Which solvable potential comes closest to a Navarro–Frenk–White halo?

In the continuum in three dimensions, H = −½∇² + V(r) (ħ = 1, unit mass), with V(r) = −2 ln(1 + r)/r. With n radial nodes, bound the levels (n = 2, ℓ = 1), (n = 0, ℓ = 4), (n = 3, ℓ = 0) and (n = 0, ℓ = 6) by pointwise comparison with solvable potentials. Errors, in brackets, are relative to the binding energy.

Bounds are rounded outwards (lower ones down, upper ones up). Errors and the gap come from the printed numbers.

Let U be V plus the centrifugal term. If U − W ≥ c everywhere, min–max puts each level above c plus W's level, and U − W ≤ c puts it below. Each c is proved in interval arithmetic, for rounded parameters. Only some of the forms tried are listed. On each side the last is the best, leaving aside any that barely improves on a simpler one. Errors are measured from the middle of the node count's interval.

For n = 2, ℓ = 1, U = −2 ln(1 + r)/r + 1/r², and a validated node count gives −0.36632 < E < −0.36631.
- The Coulomb form, W = ½[s(s − 1)/r² − b/r], has the level ½[−b²/(2n + 2s)²]. With s = 2 and b = 4.74: W = 1/r² − 2.37/r and U − W ≥ −0.2557, tightest at r ≈ 6.8. Adding ½[−(4.74/8)²] ≈ −0.1755 gives E ≥ −0.432 (18%).
- The Pöschl–Teller form, W = ½[α²s(s − 1)/sinh²(αr) − α²b(b + 1) sech²(αr)], has the level ½[−α²(b − s − 2n)²] if b > s + 2n. With α = 0.14, s = 1.46 and b = 7.6: W = 0.00658168/sinh²(0.14r) − 0.640528 sech²(0.14r) and U − W ≥ −0.3385, tightest at r ≈ 2.0 and 12. Adding ½[−(0.14·2.14)²] ≈ −0.0449 gives E ≥ −0.384 (4.8%).
- From below, the search found no gain from moving s away from 2 in the Coulomb form.
- Kratzer, with s = 5.46 and b = 11.5: W = 12.1758/r² − 5.75/r and U − W ≤ 0.0002, tightest at r ≈ 6.5 and ∞. Adding ½[−(11.5/14.92)²] ≈ −0.2970 gives E ≤ −0.296 (19%).
- Pöschl–Teller, with α = 0.054, s = 2 and b = 20.3: W = 0.002916/sinh²(0.054r) − 0.63042462 sech²(0.054r) and U − W ≤ 0.0006, tightest at r ≈ 11 and ∞. Adding ½[−(0.054·14.3)²] ≈ −0.2981 gives E ≤ −0.297 (19%).
- The trigonometric Rosen–Morse form, W = ½[s(s − 1)α²/sin²(αr) − bα cot(αr)], has the level ½[−b²/(2n + 2s)² + α²(n + s)²] inside a wall at π/α. With α = 0.086, s = 2.84 and b = 4.78: W = 0.0193242688/sin²(0.086r) − 0.20554 cot(0.086r) and U − W ≤ −0.32375, tightest at r ≈ 2.2 and 12. Adding ½[0.41624² − (4.78/9.68)²] ≈ −0.03529 gives E ≤ −0.3590 (2.0%).
The gap is 6.8%. This is how far the two best curves lie from U:
r | 1.6 | 5.6 | 12 | 15 | 18
probability inside r | 2% | 15% | 55% | 89% | 98%
Pöschl–Teller, below | 0.0152 | 0.0534 | 0.0001 | 0.0102 | 0.0306
trigonometric Rosen–Morse, above | 0.0228 | 0.0151 | 0.0002 | 0.0031 | 0.0150

For n = 0, ℓ = 4, U = −2 ln(1 + r)/r + 10/r², and a validated node count gives −0.349363 < E < −0.349362.
- Coulomb, with s = 5 and b = 5.61: W = 10/r² − 2.805/r and U − W ≥ −0.20002, tightest at r ≈ 9.0. Adding ½[−(5.61/10)²] ≈ −0.15736 gives E ≥ −0.3574 (2.3%).
- Pöschl–Teller, with α = 0.098, s = 4.04 and b = 7.95: W = 0.0589762432/sinh²(0.098r) − 0.341674305 sech²(0.098r) and U − W ≥ −0.27706, tightest at r ≈ 6.5 and 12. Adding ½[−(0.098·3.91)²] ≈ −0.07341 gives E ≥ −0.3505 (0.33%).
- Pöschl–Teller, with α = 0.061, s = 5 and b = 18.5: W = 0.03721/sinh²(0.061r) − 0.671175375 sech²(0.061r) and U − W ≤ 0.0048, tightest at r ≈ 9.6. Adding ½[−(0.061·13.5)²] ≈ −0.3391 gives E ≤ −0.334 (4.4%).
- Kratzer, with s = 7.68 and b = 12.7: W = 25.6512/r² − 6.35/r and U − W ≤ 0.00078, tightest at r ≈ 8.7 and ∞. Adding ½[−(12.7/15.36)²] ≈ −0.34182 gives E ≤ −0.3410 (2.4%).
- Trigonometric Rosen–Morse, with α = 0.053, s = 5.87 and b = 6.94: W = 0.04015030105/sin²(0.053r) − 0.18391 cot(0.053r) and U − W ≤ −0.222734, tightest at r ≈ 6.7 and 11. Adding ½[0.31111² − (6.94/11.74)²] ≈ −0.126329 gives E ≤ −0.34906 (0.087%).

For n = 3, ℓ = 0, U = −2 ln(1 + r)/r, and a validated node count gives −0.3376 < E < −0.3375.
- Coulomb, with s = 1 and b = 4.73: W = −2.365/r and U − W ≥ −0.2564, tightest at r ≈ 6.8. Adding ½[−(4.73/8)²] ≈ −0.1748 gives E ≥ −0.432 (28%).
- Pöschl–Teller, with α = 0.16, s = 0.71 and b = 8.26: W = −0.00263552/sinh²(0.16r) − 0.97904128 sech²(0.16r) and U − W ≥ −0.3471, tightest at r ≈ 0.79 and 12. Adding ½[−(0.16·1.55)²] ≈ −0.0308 gives E ≥ −0.378 (12%).
- The oscillator form, W = ½[s(s − 1)/r² + b²r²], has the level ½[b(4n + 2s + 1)]. With s = 1 and b = 0.0326: W = 0.00053138r² and U − W ≤ −0.4892, tightest at r ≈ 15. Adding ½[0.0326·15] ≈ 0.2445 gives E ≤ −0.244 (28%).
- Pöschl–Teller, with α = 0.046, s = 1 and b = 22.7: W = −0.56919342 sech²(0.046r) and U − W ≤ 0, tightest at r ≈ 13 and ∞. Adding ½[−(0.046·15.7)²] ≈ −0.2608 gives E ≤ −0.260 (23%).
- Trigonometric Rosen–Morse, with α = 0.086, s = 2.09 and b = 4.23: W = 0.0084244138/sin²(0.086r) − 0.18189 cot(0.086r) and U − W ≤ −0.3263, tightest at r ≈ 1.5 and 15. Adding ½[0.43774² − (4.23/10.18)²] ≈ 0.0095 gives E ≤ −0.316 (6.4%).

For n = 0, ℓ = 6, U = −2 ln(1 + r)/r + 21/r², and a validated node count gives −0.257840 < E < −0.257839.
- Coulomb, with s = 7 and b = 7.09: W = 21/r² − 3.545/r and U − W ≥ −0.13366, tightest at r ≈ 14. Adding ½[−(7.09/14)²] ≈ −0.12823 gives E ≥ −0.2619 (1.6%).
- Pöschl–Teller, with α = 0.063, s = 5.47 and b = 10.9: W = 0.04852281105/sinh²(0.063r) − 0.257409495 sech²(0.063r) and U − W ≥ −0.199827, tightest at r ≈ 11 and 18. Adding ½[−(0.063·5.43)²] ≈ −0.058513 gives E ≥ −0.25834 (0.19%).
- Pöschl–Teller, with α = 0.042, s = 7 and b = 23.8: W = 0.037044/sinh²(0.042r) − 0.52059168 sech²(0.042r) and U − W ≤ 0.00032, tightest at r ≈ 15 and ∞. Adding ½[−(0.042·16.8)²] ≈ −0.24894 gives E ≤ −0.2486 (3.6%).
- Kratzer, with s = 10.1 and b = 14.4: W = 45.955/r² − 7.2/r and U − W ≤ 0.00025, tightest at r ≈ 13 and ∞. Adding ½[−(14.4/20.2)²] ≈ −0.25409 gives E ≤ −0.2538 (1.6%).
- Trigonometric Rosen–Morse, with α = 0.032, s = 8.04 and b = 8.56: W = 0.0289800192/sin²(0.032r) − 0.13696 cot(0.032r) and U − W ≤ −0.14914, tightest at r ≈ 10 and 17. Adding ½[0.25728² − (8.56/16.08)²] ≈ −0.108596 gives E ≤ −0.25773 (0.042%).

By these comparisons, the step from (n = 2, ℓ = 1) up to (n = 0, ℓ = 4) is between 0.008 and 0.035, which proves their order.